Quantum Max Cut on a triangulated polyhedron with 10 vertices

On 10 qubits, hᵢⱼ = (1 − SWAPᵢⱼ)/2 projects on a singlet. Bound the top eigenvalue λ of Σ hᵢⱼ over the 24 edges 1–2, 1–3, 1–4, 2–3, 2–4, 2–5, 2–9, 3–4, 3–8, 3–9, 4–5, 4–8, 5–6, 5–7, 5–8, 5–9, 6–7, 6–9, 6–10, 7–8, 7–10, 8–9, 8–10, 9–10.

Bounds are rounded outwards (lower ones down, upper ones up). Percentages come from the printed bounds, and the share of λ that the matching achieves is rounded down.

Any state's score bounds λ from below. A maximum cut, {1,4,5,7,9,10} | {2,3,6,8}, misses 1–4, 2–3, 3–8, 4–5, 5–7, 5–9, 7–10, 9–10, and scores 16/2 as a product state. Singlets on the matching 1–4, 2–9, 3–8, 5–7, 6–10 leave 1/4 on the other edges, and score 5 + 19/4 = 9.75.

From above, a star of d edges has Σh ≤ (d+1)/2, so the positive parts of 2⟨h⟩ − 1 form a fractional matching. Its dual, yᵢ + yⱼ ≥ 1 with y = 1/2 on every vertex, gives λ ≤ (24 + 5)/2 = 14.5.

Squares of Hermitian operators are nonnegative, and expand by h² = h and {hᵢⱼ, hᵢₖ} = (hᵢⱼ + hᵢₖ − hⱼₖ)/2. Images are under the 6 symmetries generated by (3 4)(5 9)(7 10) and (2 3)(5 8)(6 10).
  (5 − 3(h₁,₂ + h₁,₃ + h₁,₄))² = 25 − 12(h₁,₂ + h₁,₃ + h₁,₄) − 4.5(h₂,₃ + h₂,₄ + h₃,₄), weight 11
  (6 − 3(h₁,₂ + h₂,₃ + h₂,₄) − 2(h₂,₅ + h₂,₉))² = 36 − 12(h₁,₂ + h₂,₃ + h₂,₄) − 9(h₂,₅ + h₂,₉) − 4.5(h₁,₃ + h₁,₄ + h₃,₄) − 3(h₁,₅ + h₁,₉ + h₃,₅ + h₃,₉ + h₄,₅ + h₄,₉) − 2h₅,₉, weight 9, 3 images
  (3 − (h₂,₅ + h₄,₅ + h₅,₆ + h₅,₇ + h₅,₈ + h₅,₉))² ≤ 9 − 2.5(h₂,₅ + h₄,₅ + h₅,₆ + h₅,₇ + h₅,₈ + h₅,₉) − 0.5(h₂,₄ + h₂,₉ + h₄,₈ + h₆,₇ + h₆,₉ + h₇,₈ + h₈,₉) (non-edges dropped), weight 36, 3 images
  (3 − 2(h₂,₅ + h₂,₉ + h₅,₉))² = 9 − 6(h₂,₅ + h₂,₉ + h₅,₉), weight 18, 3 images
  (3 − 2(h₅,₆ + h₅,₇ + h₆,₇))² = 9 − 6(h₅,₆ + h₅,₇ + h₆,₇), weight 36, 3 images
  (3 − 2(h₆,₇ + h₆,₁₀ + h₇,₁₀))² = 9 − 6(h₆,₇ + h₆,₁₀ + h₇,₁₀), weight 15
The weighted sum is ≥ 0, with constant 11×25 + 3×9×36 + 3×36×9 + 3×18×9 + 3×36×9 + 15×9 = 3812. Dropping non-edges, each coefficient of −h should reach 324:
  1–2, 1–3, 1–4: 11×12 + 9×12 + 2×9×4.5 = 321, short by 3 each
  2–3, 2–4, 3–4: 11×4.5 + 2×9×12 + 9×4.5 + 36×0.5 = 324
  2–5, 2–9, 3–8, 3–9, 4–5, 4–8: 9×9 + 9×3 + 36×2.5 + 36×0.5 + 18×6 = 324
  5–6, 5–7, 6–9, 7–8, 8–10, 9–10: 36×2.5 + 36×0.5 + 36×6 = 324
  5–8, 5–9, 8–9: 9×2 + 2×36×2.5 + 36×0.5 + 18×6 = 324
  6–7, 6–10, 7–10: 36×0.5 + 36×6 + 15×6 = 324
Since h ≤ 1, λ ≤ (3812 + 9)/324 < 11.7933.

Diagonalization certifies 10.96839 ≤ λ ≤ 10.96840. Measured from the lower end, the stars are 32% off and these squares 7.5%. At level k of a hierarchy, a semidefinite program finds the best sum of squares of degree-k polynomials in Paulis or swaps:
  Pauli level 1 (12 moments): λ ≤ 14.2479, 30% off
  swap level 1 (132 moments): λ ≤ 11.1830, 2.0% off
  Pauli level 2 (132 moments, 0.1 s): λ ≤ 11.0960, 1.2% off
  swap level 1 plus products of two edges (722 moments, 3 s): λ ≤ 10.96840, <0.001% off

Uncertified ⟨h⟩ at swap level 1 (in brackets, one of several top eigenstates, symmetrized), for one edge of each symmetry class: 0.51 (0.51) on 1–2, 0.40 (0.40) on 2–3, 0.48 (0.43) on 2–5, 0.50 (0.48) on 5–6, 0.37 (0.42) on 5–8, 0.50 (0.50) on 6–7. The relaxation puts 12.083 on the 36 pairs within {2…10}, where a total spin ≥ 1/2 allows (9 − 1)(9 + 3)/8 = 12. That constraint alone gives 11.1751, closing 4% of the gap.

Total spin 5 scores 0. For each lower total spin S, the top eigenvalue, and its bound from swap level 1 with ⟨hS²⟩ = S(S+1)⟨h⟩ imposed:
  S = 4, irrep [9,1], dimension 10 − 1 = 9: x/2 ≈ 3.940, where x³ − 18x² + 105x − 199 = 0; bound 3.990
  S = 3, irrep [8,2], dimension 45 − 10 = 35: 6.913; bound 7.072
  S = 2, irrep [7,3], dimension 120 − 45 = 75: 9.039; bound 9.259
  S = 1, irrep [6,4], dimension 210 − 120 = 90: 10.369; bound 10.614
  S = 0, irrep [5,5], dimension 252 − 210 = 42: 10.968; bound 11.153
Only S = 0 has a bound reaching λ.

By the printed squares alone, the matching achieves 9.75/11.7933 ≥ 82.6% of λ.